Cutting a C₁₃H₁₃ anion with one hexagon into fragments: lower bounds in the extended Hubbard model

The neutral parent is C₁₃H₁₃, with the SMILES [CH2]C(=C)c1ccc(C=C([CH2])[CH2])cc1. Its 13 carbons, numbered in that order, have one π orbital each, and the 13 bonds are 1–2–3, 4–5–…–10, 12–13, 2–4, 4–13, 7–12 and 9–11. The Hamiltonian is H = −t Σ hᵢⱼ + U Σ nᵢ↑nᵢ↓ + V Σ (nᵢ − 1)(nⱼ − 1), where hᵢⱼ = Σσ (c†ᵢσ cⱼσ + h.c.) hops along a bond. Here t = 1, U = 12 and V = 1 on the bonds, so energies are in units of t.

We bound E₀, the lowest energy of this finite lattice model with 14 π electrons, using interacting pieces of at most six atoms.

Bounds are rounded outwards (lower ones down, upper ones up, after a tiny safety margin that can shift even round values). Gaps and percentages come from the printed numbers.

From above, the best determinant found, with Sᶻ = 2, gives 8.445 and a matrix-product state of bond dimension 200 gives E₀ ≤ 7.070, with a hopping energy of −7.43. For a lower bound, put xᵢ = nᵢ − 1 and qᵢ = xᵢ²/2. Since Σxᵢ = 1, the on-site terms equal 12Σqᵢ + 6, and any multiple μ(Σxᵢ − 1) can be subtracted. If H is cut into pieces, E₀ is at least the sum of their lowest eigenvalues, each taken over all electron numbers N and spins S (Anderson's bound).

Start with the bonds. Each term is shared equally among those of the 13 pieces that contain it. Here μ = 5.4, which leaves a constant of 11.4. Like pieces share a row.

piece | how many | N, S | energy ≥
−h₁₂ + 12q₁ + 4q₂ − 5.4x₁ − 1.8x₂ + x₁x₂ | 4 | 2, 0 | −0.669
−h₂₄ + 4(q₂ + q₄) − 1.8(x₂ + x₄) + x₂x₄ | 1 | 2, 0 | −1.001
−h₄₅ + 4q₄ + 6q₅ − 1.8x₄ − 2.7x₅ + x₄x₅ | 6 | 2, 0 | −0.854
−h₅₆ + 6(q₅ + q₆) − 2.7(x₅ + x₆) + x₅x₆ | 2 | 2, 0 | −0.702

So E₀ ≥ 11.4 − 4×0.669 − 1.001 − 6×0.854 − 2×0.702 = 1.195. The pieces' ground states disagree: ⟨q₂⟩ is 0.060 in {1, 2} but 0.100 in {2, 4} (the symmetry-averaged trial state has 0.061). Moving a little of a term to the piece where it contributes the higher energy raises the sum.

The next table tunes the shares, then adds a free-electron piece that spans the whole graph (its minimum is −Σ|one-electron levels|), and then lets overlapping pieces trade terms Sᵢ·Sⱼ, xᵢxⱼ and longer hops that cancel in the sum. Each entry has its own tuned μ. A piece that lies inside a larger one is dropped. A linking piece is a bond that those rings miss, with its neighbours if that makes at most six.

pieces | how many | atoms in each | equal | tuned | free piece | trades | gap/hopping energy | seconds
bonds | 13 | 2 | 1.202 | 1.275 | 1.736 | 1.736 | 72% | 1.6
stars (an atom and its neighbours) | 9 | 3–4 | 5.358 | 6.105 | 6.105 | 6.108 | 13% | 4.8
connected triples | 17 | 3 | 4.512 | 5.097 | 5.097 | 5.100 | 27% | 4.5
hexagons with linking pieces | 4 | 5–6 | 5.881 | 6.676 | 6.676 | 6.718 | 4.7% | 21
connected sets of four | 22 | 4 | 4.826 | 6.217 | 6.217 | 6.254 | 11% | 13
bonds with all their neighbours | 9 | 4–6 | 5.462 | 6.496 | 6.496 | 6.552 | 7.0% | 19

For the hexagons with linking pieces, the three steps remove 67%, 0% and 4% of the equal shares' gap.

Here is a whole certificate on the hexagons with linking pieces, with the shares from the column “tuned” rounded. Here μ = 4.35, which leaves a constant of 10.35. A piece's slack is its mean in the trial state less its bound.

piece | copies | N, S | energy ≥ | slack
−(h₁₂ + h₂₃ + h₂₄) − 0.25(h₄₅ + h₄,₁₃) + 12(q₁ + q₂ + q₃) + 6.75q₄ + 1.6(q₅ + q₁₃) − 4.35(x₁ + x₂ + x₃) − 2.5x₄ − 0.6(x₅ + x₁₃) + x₁x₂ + x₂x₃ + x₂x₄ + 0.6(x₄x₅ + x₄x₁₃) | 1 | 6, 0 | −0.922 | 0.113
−0.75(h₄₅ + h₄,₁₃) − (h₅₆ + h₁₂,₁₃) − 0.7(h₆₇ + h₇,₁₂) + 5.25q₄ + 10.4(q₅ + q₁₃) + 10.55(q₆ + q₁₂) + 4.9q₇ − 1.85x₄ − 3.75(x₅ + x₁₃) − 3.8(x₆ + x₁₂) − 1.65x₇ + 0.4(x₄x₅ + x₄x₁₃) + x₅x₆ + x₁₂x₁₃ + 0.8(x₆x₇ + x₇x₁₂) | 1 | 6, 0 | −1.463 | 0.139
−0.3(h₆₇ + h₇,₁₂) − 0.45h₇₈ − 0.1h₈₉ + 1.45(q₆ + q₁₂) + 4.35q₇ + 4.05q₈ + 0.4q₉ − 0.55(x₆ + x₁₂) − 1.55x₇ − 1.45x₈ − 0.1x₉ + 0.2(x₆x₇ + x₇x₁₂) + 0.7x₇x₈ + 0.1x₈x₉ | 1 | 6, 0 | −0.375 | 0.099
−0.55h₇₈ − 0.9h₈₉ − (h₉,₁₀ + h₉,₁₁) + 2.75q₇ + 7.95q₈ + 11.6q₉ + 12(q₁₀ + q₁₁) − 1.15x₇ − 2.9x₈ − 4.25x₉ − 4.35(x₁₀ + x₁₁) + 0.3x₇x₈ + 0.9x₈x₉ + x₉x₁₀ + x₉x₁₁ | 1 | 6, 1 | −0.938 | 0.066

So E₀ ≥ 10.35 − 0.922 − 1.463 − 0.375 − 0.938 = 6.652. The slacks add up to 0.417, which is this certificate's gap up to rounding, and 33% of that lies in the piece on {4, 5, 6, 7, 12, 13}. The best entry in the table of all the cuts gives 6.718 ≤ E₀ ≤ 7.070.